Two bosons and an impurity in a one-dimensional trap

Two identical bosons A of mass 2 and an atom B of mass 1 move on a continuous line, each in a harmonic trap with ħ = ω = 1. Pairs repel by gδ(x − x′), with g(AA) = 10 and g(AB) = 2. E is the third level of odd parity of the internal motion, without the centre of mass's ½.

Bounds are rounded outwards (lower ones down, upper ones up). Gaps come from the printed numbers.

In mass-scaled coordinates this is a plane oscillator, where a pair of reduced mass μ makes a δ line of strength γ = g√μ: 10√1 = 10.000 for AA and 2√(2/3) = 1.6330 for AB. Each ordering fills a wedge of angle φ, with cos²φ = 1 × (2/3)/2² = 1/6 (65.905°) for AAB and cos²φ = (2/3) × (2/3)/1² = 4/9 (48.190°) for ABA. Free levels are 2, 4, 4, 6, 6, 6, 8, 8, …, and hard cores on all three pairs give 1 + 360°/65.905° in AAB, so 4 ≤ E ≤ 6.463.

In the free states with (3, 0) and (1, 2) quanta along and across AA, √π V = 10.000 × [[1, 0], [0, 1/2]] + 2 × 1.6330 × [[0.1782, −0.1403], [−0.1403, 77/144]] ≈ [[10.582, −0.458], [−0.458, 6.746]], with eigenvalues 6.692 and 10.636, so first order estimates 4 + 10.636/√π = 10.001, beyond even the hard-core value.

Weinstein weakens each line by letting it act on only n Hermite modes. With G their free resolvent, each negative eigenvalue of 1/γ + G(ε) is a level lifted above ε. Take ε = 4.86 and the mode x exp(−x²/2), which leaves 3.36 for the motion across. On one line G = Γ(−1.43)/2Γ(−0.93) = −0.0858. Between lines whose directions differ by θ, √π G = Σⱼ C(2j, j) 4⁻ʲ cos²ʲ⁻¹θ (cos²θ − 2j sin²θ)/(2j + 2 − ε):
AA and AB, θ = 65.905°: √(1/6) × [−1/2.86 + (3/4)/0.86 − (19/96)/1.14 − (145/3456)/3.14 − 0.00823/5.14 + …], so the whole series gives G = 0.0768
AB and the other AB, θ = 180° − 48.190°: −√(4/9) × [−1/2.86 + (1/3)/0.86 − (8/27)/1.14 − (130/729)/3.14 − (70/729)/5.14 + …], so G = 0.1161.
On AA and the normalized sum of the AB modes (whose coupling to AA gains √2), 1/γ + G = [[0.1000 − 0.0858, 0.1086], [0.1086, 0.6124 − 0.0858 + 0.1161]], with eigenvalues −0.0040 and 0.661. Of three free levels under 4.86, two can stay, so E ≥ 4.86. At 4.91, [[0.046, 0.092], [0.092, 0.685]] lifts zero of three, too few.

Rayleigh–Ritz with polynomials in each wedge's polar coordinates gives upper bounds. Gaps are relative to the shift from 4, about 1.60.
n | trial functions | lower | upper | gap | time
1 | hard cores | 4.86 | 6.47 | 101% | 80 ms
2 | hard cores | 5.56 | 6.47 | 57% | 90 ms
4 | 40 | 5.6001 | 5.6016 | 0.094% | 0.10 s
8 | 84 | 5.6002765 | 5.6002813 | 0.00030% | 0.15 s
16 | 180 | 5.60028019 | 5.60028057 | 2.4×10⁻⁵% | 0.29 s
So 5.60028019 ≤ E ≤ 5.60028057. Eight modes give 4.622 without AA (whose trial ⟨V⟩ is 0.158) and 4.892 without AB (whose trial ⟨V⟩ is 0.452).

The same methods enclose the other low levels of this symmetry.
level | free | bounds (lower at n = 8) | all cores hard
lowest | 2 | [3.258781, 3.258844] | 1 + 180°/65.905° ≈ 3.731 in AAB
second | 4 | [5.19833, 5.19858] | 3 + 180°/65.905° ≈ 5.731 in AAB
fourth | 6 | [7.14933, 7.14994] | 5 + 180°/65.905° ≈ 7.731 in AAB
fifth | 6 | [7.212903, 7.212922] | 3 + 360°/65.905° ≈ 8.462 in AAB
sixth | 6 | [7.555443, 7.555468] | 1 + 360°/48.190° ≈ 8.470 in ABA

Scaling all couplings:
g(AA), g(AB) | lower at n = 16 | upper
1, 0.2 | 4.4414245 | 4.4414250
5, 1 | 5.1764496 | 5.1764498
20, 4 | 5.9799542 | 5.9799546
100, 20 | 6.3700346 | 6.3700347